The equation of state of the Kondo lattice model on a chain with triangles and three sites per cell

Spin-½ electrons move on an infinite one-dimensional lattice with sites A, B and C in each cell. Each site i also has a localized spin ½, labelled i′. Each cell's bonds, with the far end's cell offset in brackets, are of four types:
  α: A–B, B–A(1)
  β: A–C, C–A(1)
  γ: B–C
  δ: C–C(1)
Coordination numbers are 4 for A, 3 for B, and 5 for C.

  H = −Σ_bonds t T_ij + Σ_sites J_K S_i·S_i′,

with T_ij = Σ_σ (c†_iσ c_jσ + h.c.), n_i = n_i↑ + n_i↓ and S_i the spin at i. Here t = 1 and J_K = 0.5. Let e(n) be the ground-state energy per site at n electrons per site. What do bounds on it prove about the chemical potential, the charge gap at n = 2/3 and phase separation?

Bounds are rounded outwards (lower ones down, upper ones up), and the lines' intercepts down; a tiny safety margin can shift even round values. Percentages come from the printed numbers.

Lower bounds come from Anderson's argument. In a symmetry-averaged state equivalent terms have equal means, so one cell of H − μ Σ n_i has the same mean as any cluster operator h with the same total coefficient for each type of term. That mean is at least the lowest level of h over all particle numbers, or the sum of these if several clusters share h. The coefficients are optimized on the sites A0 B0 C0 (I) and C0 A1 C1 (II), and then on A0 B0 C0 A1 C1, there with T_ij and S_i·S_j allowed on further pairs, in 6 s a point. Sites are named by position, so B1 is site B of cell 1. Upper bounds are from matrix-product states of bond dimension up to 56. The gap between the two is given relative to the energy that the upper bound gains over uncorrelated sites, filled at random so as to minimize just the on-site terms.

At n = 2/3, with sites numbered from 1 as listed, the coefficients on three sites, at μ = −1.79, round to
  h on I = −2 T_12 − 0.43 T_13 − T_23 + 0.34 S_1·S_1′ + 0.5 S_2·S_2′ + 0.08 S_3·S_3′ + 1.22 n_1 + 1.79 n_2 + 0.21 n_3.
  h on II = −1.57(T_12 + T_23)/2 − T_13 + 0.16 S_2·S_2′ + 0.42(S_1·S_1′ + S_3·S_3′)/2 + 0.57 n_2 + 1.58(n_1 + n_3)/2.
With 0, 1, 2, … electrons the lowest levels are about 0.00, −1.37, −2.437, −1.68, −0.77, 2.60, 6.44 on I; 0.00, −1.08, −1.998, −0.73, 0.70, 2.40, 4.30 on II. The proved minima give e ≥ [−2.4371 − 1.9985 − 1.79 × 2]/3 ≥ −2.672.

The table's other lower bounds, including all those on 5 sites, come from separate certificates that are not shown. Unless stated otherwise, what follows uses the better lower bound in each row. Each certificate holds at every density, as a line of slope μ below e(n).
n | lower bound, 3 sites | lower bound, 5 sites | upper bound | uncorrelated sites | gap | the better bound's line
1/6 | −0.731 | −0.726 | −0.670 | −0.063 | 9.2% | −0.001 − 4.352n
1/3 | −1.444 | −1.398 | −1.196 | −0.125 | 19% | −0.068 − 3.992n
2/3 | −2.672 | −1.851 | −1.658 | −0.250 | 14% | −1.516 − 0.503n
1 | −2.319 | −1.900 | −1.591 | −0.375 | 25% | −2.071 + 0.171n
4/3 | −1.669 | −1.554 | −1.311 | −0.250 | 23% | −4.07 + 1.887n
5/3 | −0.877 | −0.846 | −0.747 | −0.125 | 16% | −4.793 + 2.368n
11/6 | −0.450 | −0.445 | −0.397 | −0.063 | 14% | −5.329 + 2.664n
Exactly, e(0) = 0 and e(2) = 0.

Since e is convex, its slopes on either side of n lie between those of any chords to a lower and a higher density. The best chords give:
  n = 1/6: μ ≥ (−0.726 − 0)/(1/6) ≥ −4.36 and μ ≤ (−1.196 + 0.726)/(1/6) ≤ −2.82
  n = 1/3: μ ≥ (−1.398 − 0)/(1/3) ≥ −4.20 and μ ≤ (−1.658 + 1.398)/(1/3) ≤ −0.78
  n = 2/3: μ ≥ (−1.851 + 1.196)/(1/3) ≥ −1.97 and μ ≤ (−1.591 + 1.851)/(1/3) ≤ 0.78
  n = 1: μ ≥ (−1.900 + 1.658)/(1/3) ≥ −0.73 and μ ≤ (−0.747 + 1.900)/(2/3) ≤ 1.73
  n = 4/3: μ ≥ (−1.554 + 1.658)/(2/3) ≥ 0.15 and μ ≤ (−0.397 + 1.554)/0.5 ≤ 2.32
  n = 5/3: μ ≥ (−0.846 + 1.311)/(1/3) ≥ 1.39 and μ ≤ (0 + 0.846)/(1/3) ≤ 2.54
  n = 11/6: μ ≥ (−0.445 + 0.747)/(1/6) ≥ 1.81 and μ ≤ (0 + 0.445)/(1/6) ≤ 2.67
The charge gap at n = 2/3, the jump of the slope, is at most 0.78 + 1.97 = 2.75. Chords cannot show that it is positive.

If two densities coexist, e is linear between them. That rules out these pairs, and any that enclose them:
  1/6 and 2/3: mixed with weights 2/3 and 1/3, they have energy at least −1.101, but e(1/3) ≤ −1.196;
  1/3 and 1: mixed with weights 1/2 and 1/2, they have energy at least −1.649, but e(2/3) ≤ −1.658;
  2/3 and 5/3: mixed with weights 1/3 and 2/3, they have energy at least −1.181, but e(4/3) ≤ −1.311;
  1 and 11/6: mixed with weights 1/5 and 4/5, they have energy at least −0.736, but e(5/3) ≤ −0.747;
  4/3 and 2: mixed with weights 1/4 and 3/4, they have energy at least −0.389, but e(11/6) ≤ −0.397.

At a given μ the density minimizes e − μn. A line a + sn and a trial value Φ of e − μn then require a + (s − μ)n ≤ Φ.
  At μ = −3 the state with n = 1/3 reaches −0.196, so n ≥ (−0.196 + 0.001)/(−4.352 + 3) ≥ 0.14 and n ≤ (−0.196 + 1.516)/(−0.503 + 3) ≤ 0.53.
  At μ = −1.5 the state with n = 1/3 reaches −0.696, so n ≥ (−0.696 + 0.068)/(−3.992 + 1.5) ≥ 0.25 and n ≤ (−0.696 + 1.516)/(−0.503 + 1.5) ≤ 0.83.
  At μ = 0 the state with n = 2/3 reaches −1.658, so n ≥ (−1.658 + 0.068)/(−3.992) ≥ 0.39 and n ≤ (−1.658 + 4.070)/1.887 ≤ 1.28.
  At μ = 1.5 the state with n = 4/3 reaches −3.311, so n ≥ (−3.311 + 2.071)/(0.171 − 1.5) ≥ 0.93 and n ≤ (−3.311 + 4.793)/(2.368 − 1.5) ≤ 1.71.